Counting the levels of the attractive Hellmann potential

In the continuum in three dimensions, H = −½∇² + V(r) in atomic units, with V(r) = −(1 + 0.5e^(−2r))/r. For E = −0.0053, −0.009 and −0.021, limit the number N(ℓ) of levels below E with angular momentum ℓ, and the total Σ(2ℓ + 1)N(ℓ).

Limits and their constants are rounded outwards to the digits shown (lower ones down, upper ones up), before being turned into whole counts. The tables' limits and the percentages come from the printed numbers.

In t = ln r, N(ℓ) counts the levels of −d²/dt² − q below −λ², where λ = ℓ + ½ and q = r²(E − V)/0.5. At E = −0.0053, q = r(2 − 0.0106r + e^(−2r)), which peaks at r ≈ 94 and vanishes at 189. As q ≤ 94.34 ≤ 10.5², only ℓ ≤ 9 can count (Hardy). Each nodal interval needs its own share of ∫q₊^p dt, where q₊ = max(q, 0) (Bargmann for p = 1, otherwise Glaser–Martin–Grosse–Thirring):
∫q₊ dt ≈ 189.18, times 1/2, gives N ≤ 94.59/λ
∫q₊² dt ≈ 11868, times 3/16, gives N ≤ 2226/λ³
∫q₊⁴ dt ≈ 7.2420×10⁷, times 945/8192, gives N ≤ 8355000/λ⁷
∫√q₊ dt ≈ 30.924, times 2/π, gives N ≤ 19.69, as V is monotonic (Calogero–Cohn)
Solvable wells in t, with y ∝ r^b, give both limits. Morse's c + A(2y − y²) has ⌈(√A − √(λ² − c))/|b| − ½⌉ levels. A negative count means none. Interval arithmetic proves:
(a) Aimed at ℓ = 0, y = r/94 allows q ≥ 94(2y − y²), so N ≥ ⌈9.195 − λ⌉.
(b) Aimed at ℓ = 6, y = r/94 allows q ≤ 3.39 + 91(2y − y²), so N ≤ ⌈9.040 − √(λ² − 3.39)⌉ for λ² > 3.39.
(c) Aimed at ℓ = 0, y = r/100 allows q ≤ 0.19 + 100(2y − y²), so N ≤ ⌈9.500 − √(λ² − 0.19)⌉.
The table has the three integral limits that depend on λ, which are to be rounded down, and the lettered ones, which are to be rounded up. Then come the range that all the limits prove, Calogero and Cohn's included, and the true N from a validated node count.
ℓ | p=1 | p=2 | p=4 | (a) | (b) | (c) | proved | N
0 | 189.2 | 17900 | 1070000000 | 8.69 | none | 9.26 | 9–10 | 9
1 | 63.1 | 660 | 489000 | 7.69 | none | 8.07 | 8–9 | 8
2 | 37.9 | 143 | 13700 | 6.69 | 7.35 | 7.04 | 7–8 | 7
3 | 27.1 | 51.92 | 1300 | 5.69 | 6.07 | 6.03 | 6–7 | 6
4 | 21.1 | 24.5 | 224 | 4.69 | 4.94 | 5.03 | 5 | 5
5 | 17.2 | 13.4 | 54.9 | 3.69 | 3.86 | 4.02 | 4 | 4
6 | 14.6 | 8.11 | 17.1 | 2.69 | 2.81 | 3.02 | 3 | 3
7 | 12.7 | 5.28 | 6.26 | 1.69 | 1.77 | 2.02 | 2 | 2
8 | 11.2 | 3.63 | 2.61 | 0.69 | 0.75 | 1.02 | 1 | 1
9 | 9.96 | 2.60 | 1.20 | −0.31 | −0.27 | 0.02 | 0 | 0
The total, 285, is bracketed by 9 + 24 + 35 + 42 + 45 + 44 + 39 + 30 + 17 = 285 and 10 + 27 + 40 + 49 + 45 + 44 + 39 + 30 + 17 = 301. For ℓ ≤ 9, Bargmann alone allows 1848, and all the integrals 850. Numerically, as λ rises from ½, N drops at λ ≈ 1.24, 2.21, 3.21, 4.21, 5.21, 6.21, 7.21, 8.21 and 9.21. These have Σλ ≈ 46.92 and Σλ³ ≈ 2211, which are 50% and 99% of their Lieb–Thirring limits, 94.59 and 2226.

At E = −0.009, q = r(2 − 0.018r + e^(−2r)), which peaks at r ≈ 56 and vanishes at 111. As q ≤ 55.56 ≤ 7.5², only ℓ ≤ 6 can count. The integrals are about 111.61, 4116.3, 8709500 and 23.827, so N ≤ 55.81/λ, 771.9/λ³, 1005000/λ⁷ and 15.17.
(a) Aimed at ℓ = 4, y = r/56 allows q ≥ −1.82 + 57(2y − y²), so N ≥ ⌈7.049 − √(λ² + 1.82)⌉.
(b) Aimed at ℓ = 0, y = r/51 allows q ≥ 51(2y − y²), so N ≥ ⌈6.641 − λ⌉.
(c) Aimed at ℓ = 4, y = r/56 allows q ≤ 0.7 + 55(2y − y²), so N ≤ ⌈6.917 − √(λ² − 0.7)⌉ for λ² > 0.7.
(d) Aimed at ℓ = 0, y = r/60 allows q ≤ 0.21 + 59(2y − y²), so N ≤ ⌈7.182 − √(λ² − 0.21)⌉.
ℓ | p=1 | p=2 | p=4 | (a) | (b) | (c) | (d) | proved | N
0 | 111.7 | 6180 | 129000000 | 5.61 | 6.14 | none | 6.99 | 7 | 7
1 | 37.3 | 229 | 58900 | 5.03 | 5.14 | 5.68 | 5.76 | 6 | 6
2 | 22.4 | 49.5 | 1650 | 4.20 | 4.14 | 4.57 | 4.73 | 5 | 5
3 | 15.95 | 18.1 | 157 | 3.29 | 3.14 | 3.52 | 3.72 | 4 | 4
4 | 12.5 | 8.48 | 26.9 | 2.35 | 2.14 | 2.50 | 2.71 | 3 | 3
5 | 10.2 | 4.64 | 6.61 | 1.38 | 1.14 | 1.49 | 1.71 | 2 | 2
6 | 8.59 | 2.82 | 2.06 | 0.41 | 0.14 | 0.48 | 0.70 | 1 | 1
The total is exactly 7 + 18 + 25 + 28 + 27 + 22 + 13 = 140.

At E = −0.021, q = r(2 − 0.042r + e^(−2r)), which peaks at r ≈ 24 and vanishes at 47.6. As q ≤ 23.81 ≤ 5.5², only ℓ ≤ 4 can count. The integrals are about 48.119, 756.90, 293830 and 15.741, so N ≤ 24.06/λ, 142.0/λ³, 33900/λ⁷ and 10.03.
(a) Aimed at ℓ = 3, y = r/24 allows q ≥ −1.24 + 25(2y − y²), so N ≥ ⌈4.500 − √(λ² + 1.24)⌉.
(b) Aimed at ℓ = 0, y = r/22 allows q ≥ 22(2y − y²), so N ≥ ⌈4.190 − λ⌉.
(c) Aimed at ℓ = 0, y = r/24 allows q ≤ 0.19 + 24(2y − y²), so N ≤ ⌈4.399 − √(λ² − 0.19)⌉.
ℓ | p=1 | p=2 | p=4 | (a) | (b) | (c) | proved | N
0 | 48.2 | 1140 | 4340000 | 3.27 | 3.69 | 4.16 | 4–5 | 4
1 | 16.1 | 42.1 | 1990 | 2.63 | 2.69 | 2.97 | 3 | 3
2 | 9.63 | 9.09 | 55.6 | 1.76 | 1.69 | 1.94 | 2 | 2
3 | 6.88 | 3.32 | 5.27 | 0.82 | 0.69 | 0.93 | 1 | 1
4 | 5.35 | 1.56 | 0.91 | −0.14 | −0.31 | −0.07 | 0 | 0
The total, 30, is bracketed by 4 + 9 + 10 + 7 = 30 and 5 + 9 + 10 + 7 = 31.